The first electron miniband of an InAs/InP superlattice with six layers in 25 nm

At zero in-plane momentum, an electron's envelope u(z) has H = −(d/dz) p (d/dz) + V, with p = (38.1/m) meV nm² for a relative mass m. These model layers repeat without end:

layer | material | d (nm) | V (meV) | m
1 | InP | 1.5 | 600 | 0.08
2 | InAs | 7 | 0 | 0.023
3 | InAs0.5P0.5 | 1.5 | 300 | 0.05
4 | InP | 2 | 600 | 0.08
5 | InAs | 10 | 0 | 0.023
6 | InAs0.5P0.5 | 3 | 300 | 0.05

Enclose miniband 1 for all Bloch vectors, in meV.

All bounds are rounded outwards (lower ones down, upper ones up). Widths, gaps and percentages come from the printed bounds.

A free (Neumann) cut lets u jump, so it can only lower the levels. A hard (Dirichlet) one forces u = 0, and can only raise them. Neither leaves any dependence on the Bloch vector. Cutting all six interfaces leaves boxes with levels V + p(jπ/d)², from j = 0 if free and j = 1 if hard. Here p ≈ 476.3, 1656.5, 762.0, 476.3, 1656.5, 762.0 and pπ²/d² ≈ 2089, 333.7, 3343, 1175, 163.5, 835.6. Rounded outwards, the free levels start 0, 0 and the hard ones 164, 334.

Cutting through the middles of layers 1 and 4 leaves two wells.

between layers | lowest free levels ≥ | lowest hard levels ≤
1 and 4 | 81.73 | 112.58
4 and 1 | 57.33, 248.09 | 66.69, 283.55

Sorted, these put miniband 1 in [57.33, 66.69] and miniband 2 above 81.73, which proves a gap between them.

Each level is certified by a count. A layer's solution with end values u and w gives ⟨H − E⟩ = a(u² + w²) − 2buw, where q = √(|E − V|/p), a = pq cot qd and b = pq/sin qd (hyperbolic if E < V). Adding these forms gives an exact Schur complement, a cyclic matrix in which neighbouring interfaces couple by −b (the last by +b if u is antiperiodic). So the levels below E number Σ ⌊qd/π⌋, over layers with E > V, plus that matrix's negative pivots (Wittrick–Williams).

By Floquet theory the bottom of miniband 1 is the first periodic level. At E = 61.46, with p and q unrounded in the later columns:

layer | E − V | q | qd | a | b
1 | −538.54 | 1.0634 | 1.595 | 549.924 | 214.327
2 | 61.46 | 0.1926 | 1.348 | 72.179 | 327.139
3 | −238.54 | 0.5595 | 0.839 | 622.020 | 452.926
4 | −538.54 | 1.0634 | 2.127 | 521.043 | 122.497
5 | 61.46 | 0.1926 | 1.926 | −118.424 | 340.344
6 | −238.54 | 0.5595 | 1.679 | 457.121 | 164.900

From the interface before layer 1, the diagonal is 1007.045, 622.103, 694.199, 1143.063, 402.619, 338.697 and the corner entry −164.900. These rounded entries have pivots 1007, 576, 509, 740, 382, 0.13, of the same signs as the exact ones, so the count is 0 + 0 = 0 and the bottom is above 61.46.

The top of miniband 1 is the first antiperiodic level. At E = 61.95:

layer | E − V | q | qd | a | b
1 | −538.05 | 1.0629 | 1.594 | 549.739 | 214.399
2 | 61.95 | 0.1934 | 1.354 | 70.662 | 328.047
3 | −238.05 | 0.5589 | 0.838 | 621.796 | 453.030
4 | −538.05 | 1.0629 | 2.126 | 520.834 | 122.564
5 | 61.95 | 0.1934 | 1.934 | −121.696 | 342.683
6 | −238.05 | 0.5589 | 1.677 | 456.761 | 165.035

From the interface before layer 1, the diagonal is 1006.500, 620.401, 692.458, 1142.630, 399.138, 335.065 and the corner entry 165.035. These rounded entries have pivots 1007, 575, 505, 736, 379, −0.047, of the same signs as the exact ones, so the count is 0 + 1 = 1 and the top is below 61.95.

Bisecting on the same count gives the levels for each choice of cut:

cut at | bottom ≥ | top ≤ | excess over the last row's width | time
every interface | 0 | 164 | 3.4×10⁴% | –
every barrier | 57.33 | 66.69 | 1842% | 0.1 s
middle of layer 1 only | 61.445 | 62.112 | 38% | 79 ms on average
middle of layer 2 only | 61.435 | 61.958 | 8.5% | –
middle of layer 3 only | 61.385 | 62.140 | 57% | –
middle of layer 4 only | 57.50 | 66.27 | 1720% | –
middle of layer 5 only | 58.8 | 95.9 | 7597% | –
middle of layer 6 only | 54.6 | 69.1 | 2908% | –
no cut | 61.466 | 61.948 | – | 48 ms

The free cut in layer 4 loses about 4.0 at the bottom. Adding γu² just after it and subtracting γu² just before it changes nothing in the uncut crystal, but makes the bound 60.172 at γ = 220, 61.462 at γ = 440 and −978.109 at γ = 870 meV nm. These γ are chosen from the uncut crystal's edge state, as about half, once and twice its p(du/dz)/u ≈ 436 there.

With no cut, the bottom is also at most 61.467 and the top at least 61.947, so the width lies in [0.480, 0.482]. Miniband 2 starts in [95.856, 95.857], so the gap above lies in [33.908, 33.910].